Three different atoms in a one-dimensional trap

Atoms A, B and C of masses 4, 3 and 3 move on a continuous line, each in a harmonic trap with ħ = ω = 1. Pairs repel by gδ(x − x′), with g(AB) = 3, g(AC) = 0.5 and g(BC) = 10. E is the third level of odd parity of the internal motion, without the centre of mass's ½.

Bounds are rounded outwards (lower ones down, upper ones up). Gaps come from the printed numbers.

In mass-scaled coordinates this is a plane oscillator, where a pair of reduced mass μ makes a δ line of strength γ = g√μ: 3√(12/7) = 3.9279 for AB, 0.5√(12/7) = 0.65465 for AC and 10√(3/2) = 12.247 for BC. Each ordering fills a wedge of angle φ, with cos²φ = (12/7) × (12/7)/4² = 9/49 (64.623°) for BAC, cos²φ = (12/7) × (3/2)/3² = 2/7 (57.688°) for ABC and cos²φ = (12/7) × (3/2)/3² = 2/7 (57.688°) for ACB. Free levels are 2, 2, 4, 4, 4, 4, 6, 6, …, and hard cores on all three pairs give 1 + 180°/57.688° in ACB, so 4 ≤ E ≤ 4.121.

Weinstein weakens each line by letting it act on only n Hermite modes. With G their free resolvent, each negative eigenvalue of 1/γ + G(ε) is a level lifted above ε. One mode for each line lifts this level by less than 0.01.

Rayleigh–Ritz with polynomials in each wedge's polar coordinates gives upper bounds. Gaps are relative to the shift from 4, about 0.0184.
n | trial functions | lower | upper | gap | time
1 | hard cores | 4.00 | 4.13 | 707% | 0.14 s
2 | hard cores | 4.01 | 4.13 | 652% | 0.14 s
4 | 60 | 4.018428 | 4.018471 | 0.23% | 0.17 s
8 | 126 | 4.0184445 | 4.0184464 | 0.010% | 0.23 s
16 | 270 | 4.01844606 | 4.01844629 | 0.0013% | 0.48 s
So 4.01844606 ≤ E ≤ 4.01844629. Eight modes give 4.002 without AB (whose trial ⟨V⟩ is 0.013), 4.015 without AC (whose trial ⟨V⟩ is 0.003) and 4.009 without BC (whose trial ⟨V⟩ is 0.003).

The same methods enclose the other low levels of this symmetry.
level | free | bounds (lower at n = 8) | all cores hard
lowest | 2 | [2.723302, 2.723376] | 1 + 180°/64.623° ≈ 3.785 in BAC
second | 2 | [3.629547, 3.629636] | 1 + 180°/57.688° ≈ 4.120 in ABC
fourth | 4 | [4.66104, 4.66127] | 3 + 180°/64.623° ≈ 5.785 in BAC
fifth | 4 | [5.442480, 5.442518] | 3 + 180°/57.688° ≈ 6.120 in ABC
sixth | 4 | [5.57626, 5.57664] | 3 + 180°/57.688° ≈ 6.120 in ACB

Scaling all couplings:
g(AB), g(AC), g(BC) | lower at n = 16 | upper
0.3, 0.05, 1 | 4.0018619 | 4.0018620
1.5, 0.25, 5 | 4.0092951 | 4.0092953
6, 1, 20 | 4.0353541 | 4.0353550
30, 5, 100 | 4.0906124 | 4.0906156